When does the tail 1/r⁷ + 1/r¹⁴ outside a hard core first bind in the s wave? Pointwise and averaged bounds

Take H = −∇² − g v(r) (ħ = 1, mass ½) in the continuum in three dimensions, with v(r) = 1/r⁷ + 1/r¹⁴ outside a hard core at r = 1, where the wavefunction vanishes. Bound states with ℓ = 0 appear at g = g₁, g₂, …. Write the radial function at zero energy as f/r, and bound g₁ by iterating from f₀ = 1. Compare the start 1 − 1/r², and the case of ℓ = 1.

Bounds are rounded outwards (lower ones down, upper ones up), and Temple's parameter ρ is rounded down. Errors and gaps come from the printed numbers.

Let h = Gf be the bounded solution of −h″ = v f with h(1) = 0. G has a positive kernel and eigenvalues 1/gⱼ, so g₁ lies between the extremes of f/Gf for any positive f (Collatz–Wielandt). Put fₙ₊₁ = Gfₙ.

v f₀ = 1/r⁷ + 1/r¹⁴
f₁ = 31/780 − 1/(30r⁵) − 1/(156r¹²)
f₀/f₁ has its minimum 1/(31/780) = 780/31 ≈ 25.161 at r = ∞, and diverges at r = 1. Indeed f₀ − (780/31)f₁ = z⁵(26 + 5z⁷)/31 ≥ 0, with z = 1/r.
v f₁ = 31/(780r⁷) − 1/(30r¹²) + 31/(780r¹⁴) − 31/(780r¹⁹) − 1/(156r²⁶)
f₂ = 775433/682624800 − 31/(23400r⁵) + 1/(3300r¹⁰) − 31/(121680r¹²) + 31/(238680r¹⁷) + 1/(93600r²⁴)
f₁/f₂ has its minimum (31/780)/(775433/682624800) = 27129960/775433 ≈ 34.987 at r = ∞, and has its maximum, from the slopes, (19/78)/(21013/5019300) = 1222650/21013 ≈ 58.185 at r = 1. Then f₃ and f₄ are found in the same way, but not written out.

G is symmetric, so aᵢ₊ⱼ = ∫₁^∞ v fᵢ fⱼ dr depends only on i + j, and each aₖ/aₖ₊₁ is a Rayleigh quotient above g₁.
a₀ = 1/6 + 1/13 = 19/78 ≈ 0.2435897
a₁ = 31/4680 − 1/330 + 31/10140 − 31/14040 − 1/3900 = 21013/5019300 ≈ 0.004186440, a₀/a₁ = 1222650/21013 ≈ 58.18541
a₂ ≈ 0.00010106482, a₁/a₂ ≈ 41.42332
a₃ ≈ 2.5478357×10⁻⁶, a₂/a₃ ≈ 39.66693
a₄ ≈ 6.4763350×10⁻⁸, a₃/a₄ ≈ 39.34070

Temple's inequality needs a number ρ ≤ g₂. Here Tr G = ∫₁^∞ r v (1 − 1/r) dr = 31/780 ≈ 0.039744, so g₁ ≤ a₁/a₂ ≤ 41.43 gives g₂ ≥ 1/(31/780 − 1/41.43) ≥ 64. With ρ = 64, g₁ ≥ (ρaₖ₊₁ − aₖ)/(ρaₖ₊₂ − aₖ₊₁) if the numerator is positive, and k = 0 gives about 0.0243424/0.00228171. The row for fₙ gives the extremes of fₙ₋₁/fₙ, and then Temple's lower and Rayleigh's upper bound from the unrounded moments up to a₂ₙ, each pair with its relative gap.

iterate | least ratio | greatest | gap/g₁ | Temple | Rayleigh | gap/g₁
f₁ | 25.1 | none | open | 10.6 | 41.5 | 79%
f₂ | 34.9 | 58.2 | 59% | 38.82 | 39.341 | 1.3%
f₃ | 38.1 | 41.5 | 8.7% | 39.231 | 39.2563 | 0.064%
f₄ | 38.97 | 39.67 | 1.8% | 39.2507 | 39.25202 | 0.0034%

A validated node count gives 39.251788 < g₁ < 39.251789, and g₂ ≈ 172.2. Measured from the middle of that interval, the last step divided the least ratio's error by 4.1 and Rayleigh's by 19. Knowing g₂ ≥ 172 would raise Temple's bound at f₂ to 39.2439, and cut its error from 1.1% to 0.020%.

Starting instead from f₀ = 1 − 1/r²:
v f₀ = 1/r⁷ − 1/r⁹ + 1/r¹⁴ − 1/r¹⁶
f₁ = 187/10920 − 1/(30r⁵) + 1/(56r⁷) − 1/(156r¹²) + 1/(210r¹⁴)
f₀/f₁ has an interior minimum just above 36.1 at r ≈ 1.1, and has its maximum 1/(187/10920) = 10920/187 ≈ 58.396 at r = ∞.
v f₁ = 187/(10920r⁷) − 1/(30r¹²) + 191/(5460r¹⁴) − 31/(780r¹⁹) + 19/(840r²¹) − 1/(156r²⁶) + 1/(210r²⁸)
f₂ = 106943/255984300 − 187/(327600r⁵) + 1/(3300r¹⁰) − 191/(851760r¹²) + 31/(238680r¹⁷) − 1/(16800r¹⁹) + 1/(93600r²⁴) − 1/(147420r²⁶)
f₁/f₂ has an interior minimum just above 38.2 at r ≈ 1.007, and has its maximum (187/10920)/(106943/255984300) = 61370595/1497202 ≈ 40.990 at r = ∞.
a₀ = 1/6 − 1/4 + 1/10 + 1/13 − 2/15 + 1/17 = 253/13260 ≈ 0.01907994
a₁ ≈ 0.0004812946, a₀/a₁ ≈ 39.64295
a₂ ≈ 0.00001223817, a₁/a₂ ≈ 39.32733
So a₁/a₂ gives g₁ ≤ 39.328, an error of 0.19% instead of 5.7%, and f₁/f₂ lies between 38.2 and 41.0, a gap of 7.1% instead of 59%.

For ℓ = 1, the radial function is f/r², −h″ + 2h′/r = v f with h(1) = 0, and aᵢ₊ⱼ = ∫₁^∞ v fᵢ fⱼ dr/r². From f₀ = 1:
v f₀ = 1/r⁷ + 1/r¹⁴
f₁ = 11/360 − 1/(40r⁵) − 1/(180r¹²)
f₀/f₁ has its minimum 1/(11/360) = 360/11 ≈ 32.727 at r = ∞, and diverges at r = 1. Indeed f₀ − (360/11)f₁ = z⁵(9 + 2z⁷)/11 ≥ 0, with z = 1/r.
v f₁ = 11/(360r⁷) − 1/(40r¹²) + 11/(360r¹⁴) − 11/(360r¹⁹) − 1/(180r²⁶)
f₂ = 165721/257774400 − 11/(14400r⁵) + 1/(5200r¹⁰) − 11/(64800r¹²) + 11/(122400r¹⁷) + 1/(116640r²⁴)
f₁/f₂ has its minimum (11/360)/(165721/257774400) = 7876440/165721 ≈ 47.528 at r = ∞, and has its maximum, from the slopes, (23/120)/(11119/5054400) = 968760/11119 ≈ 87.127 at r = 1.
a₀ = 1/8 + 1/15 = 23/120 ≈ 0.1916667
a₁ = 11/2880 − 1/520 + 11/5400 − 11/7200 − 1/4860 = 11119/5054400 ≈ 0.002199865, a₀/a₁ = 968760/11119 ≈ 87.12654
a₂ = 334421/9097920000 ≈ 0.00003675796, a₁/a₂ = 20014200/334421 ≈ 59.84732
a₃ ≈ 6.4868647×10⁻⁷, a₂/a₃ ≈ 56.66522
a₄ ≈ 1.1585441×10⁻⁸, a₃/a₄ ≈ 55.99152
Tr G² = 90773/257774400 ≈ 0.00035214 and g₁ ≤ a₁/a₂ ≤ 59.85 allow ρ = 117. Temple's quotient at f₂ is about 0.0000391384/(7.06810×10⁻⁷), so the moments give 55.37 ≤ g₁ ≤ 56.00, while f₁/f₂ lies between 47.5 and 87.2. These gaps are 1.1% and 71% of the node count's g₁ ≈ 55.77.